Sturmian bounds for He₂H₆⁹⁺ as an uneven chain

Nuclei 1–8, of charges 1, 1, 1, 2, 2, 1, 1, 1, are fixed on the z axis at 0, 0.75, 1.5, 2.25, 2.75, 3.5, 4.25 and 5. An electron in ℝ³, at distances r₁, …, r₈ from them, has H = −½Δ − 1/r₁ − 1/r₂ − 1/r₃ − 2/r₄ − 2/r₅ − 1/r₆ − 1/r₇ − 1/r₈ in atomic units. We enclose its ground energy E.

Bounds are rounded outwards (lower ones down, upper ones up), and the ratios Mv/v up for E's lower bound and down for its upper one. Gaps and percentages of −E come from the printed bounds.

The point group D∞h makes the sites within {1,8}, {2,7}, {3,6} and {4,5} equivalent. The table gives the distances Rᵢⱼ, the potential of the other charges Zⱼ, and ⟨H⟩ (rounded up) in each nucleus's own 1s orbital. Distances, overlaps and matrices are shown rounded, but used unrounded.
site | to 1 | to 2 | to 3 | to 4 | to 5 | to 6 | to 7 | to 8 | Σ Zⱼ/Rᵢⱼ | 1s energy
1 | 0 | 0.75 | 1.5 | 2.25 | 2.75 | 3.5 | 4.25 | 5 | 4.34 | −4.18
2 | 0.75 | 0 | 0.75 | 1.5 | 2 | 2.75 | 3.5 | 4.25 | 5.88 | −5.11
3 | 1.5 | 0.75 | 0 | 0.75 | 1.25 | 2 | 2.75 | 3.5 | 7.42 | −5.94
4 | 2.25 | 1.5 | 0.75 | 0 | 0.5 | 1.25 | 2 | 2.75 | 8.11 | −8.83
Site 4 gives E ≤ −8.83, and merging all 10 units of charge gives E ≥ −50.

In the inner product of −½Δ + k²/2, k/rᵢ = Σₙ Pᵢₙ/n, where Pᵢₙ projects on the n² Sturmians of shell n about site i (hydrogen orbitals, all with exponent k). So H ≥ −k²/2 exactly when K = Σ ZᵢPᵢₙ/n is at most k (Birman–Schwinger). Past shell N, replacing 1/n by 1/(N+1) raises K and gives a lower bound on E, while replacing it by 0 gives an upper bound. As Σₙ Pᵢₙ = 1, either leaves a finite matrix.

For N = 1, K ≤ 5 + ½Σ ZᵢPᵢ₁, and that sum's nonzero eigenvalues are those of Mᵢⱼ = S(Rᵢⱼ)Zⱼ, with the overlap S(R) = (1+kR)e^(−kR). For a positive v, the top one lies between the least and greatest (Mv)ᵢ/vᵢ (Collatz–Wielandt). At k = 6.3, S(0.5) = 0.178, S(0.75) = 0.051, S(1.25) = 0.0034, S(1.5) = 0.00082 and the rest are under 0.0005. Here are M, with its columns summed over equivalent sites, and a v:
M | 1,8 | 2,7 | 3,6 | 4,5 | v | Mv/v
1 | 1.000 | 0.051 | 0.001 | <0.001 | 1 | 1.052
2 | 0.051 | 1.000 | 0.051 | 0.002 | 1 | 1.104
3 | 0.001 | 0.051 | 1.000 | 0.108 | 1 | 1.160
4 | <0.001 | 0.001 | 0.054 | 2.356 | 1 | 2.411
So K ≤ 5 + 2.411/2 ≤ 6.3, and E ≥ −19.845.
For the upper bound, K ≥ Σ ZᵢPᵢ₁. At k = 3.15, S(0.5) = 0.533, S(0.75) = 0.317, S(1.25) = 0.096, S(1.5) = 0.051, S(2) = 0.013, S(2.25) = 0.0068, S(2.75) = 0.0017 and the rest are under 0.0005. Here are M, with its columns summed over equivalent sites, and a v:
M | 1,8 | 2,7 | 3,6 | 4,5 | v | Mv/v
1 | 1.000 | 0.317 | 0.051 | 0.017 | 0 | –
2 | 0.317 | 1.000 | 0.318 | 0.128 | 0 | –
3 | 0.051 | 0.318 | 1.013 | 0.826 | 1 | 3.491
4 | 0.008 | 0.064 | 0.413 | 3.066 | 3 | 3.203
So K reaches 3.203 ≥ 3.15, and E ≤ −4.96125.

More shells, with k tuned, give these bounds in interval arithmetic. Only functions invariant under D∞h are needed, as the ground state is positive.
N | functions | tail 10/(N+1) | lower | upper | gap/(−E) | time
1 | 4 | 5 | −19.2 | −5.1 | 144% | 40 ms
2 | 12 | 10/3 | −13.4 | −6.6 | 69% | 30 ms
3 | 24 | 5/2 | −11.5 | −7.6 | 40% | 30 ms
4 | 40 | 2 | −10.7 | −8.2 | 25% | 30 ms
6 | 84 | 10/7 | −10.07 | −9.15 | 9.4% | 40 ms
8 | 144 | 10/9 | −9.92 | −9.59 | 3.4% | 70 ms
12 | 312 | 10/13 | −9.856 | −9.779 | 0.78% | 0.2 s
16 | 544 | 10/17 | −9.843 | −9.813 | 0.31% | 0.4 s
20 | 840 | 10/21 | −9.839 | −9.823 | 0.16% | 1.1 s
From N = 12 to 20 the gap falls like N^−3.1. The upper bound passes site 4's −8.83 by N = 6. An uncertified Ritz calculation in 398 Gaussians gives −9.833.

A cut only misprices the weight beyond it. Here, uncertified, are the N = 20 trial state's weights ⟨Pᵢₙ⟩ in percent, the Gaussians' ⟨1/rᵢ⟩ = −∂E/∂Zᵢ, and the same derivative of the N = 2 lower bound.
site | n=1 | 2 | 3 | 4 | 5 | 6 | 7 | 8 | 9 | n>9 | ⟨1/rᵢ⟩ | at N=2
1 | <0.1 | <0.1 | 0.3 | 1.7 | 6.6 | 16.1 | 22.6 | 18.0 | 10.2 | 24.5 | 0.404 | 1.46
2 | 0.1 | 1.0 | 5.7 | 16.9 | 26.7 | 21.4 | 10.5 | 5.8 | 3.4 | 8.5 | 0.585 | 1.46
3 | 4.3 | 17.9 | 33.9 | 25.3 | 9.4 | 3.7 | 1.8 | 1.0 | 0.6 | 2.1 | 1.05 | 1.55
4 | 59.7 | 30.8 | 7.4 | 0.8 | 0.5 | 0.2 | 0.1 | 0.1 | 0.1 | 0.3 | 2.42 | 3.43
So ⟨−½Δ⟩ ≈ −9.833 + 2×0.404 + 2×0.585 + 2×1.05 + 4×2.42 ≈ 3.9. Cutting only some sites from 20 shells to 2 drops the lower bound from −9.839 to −11.22 for {1,8} (14% of −E), −10.86 for {2,7} (10%), −10.21 for {3,6} (3.8%) and −9.886 for {4,5} (0.48%).

Changing the charge of {4,5}, at N = 20:
charge | E
0.5 | [−4.4400, −4.4373]
1 | [−5.7643, −5.7614]
1.5 | [−7.5929, −7.5860]
2 | [−9.839, −9.823]
2.5 | [−12.419, −12.391]
3 | [−15.278, −15.235]
E is concave in it, with slope −2⟨1/r₄⟩. So the chords from 2 to 1.5 and 2.5 prove 2.2 ≤ ⟨1/r₄⟩ ≤ 2.60.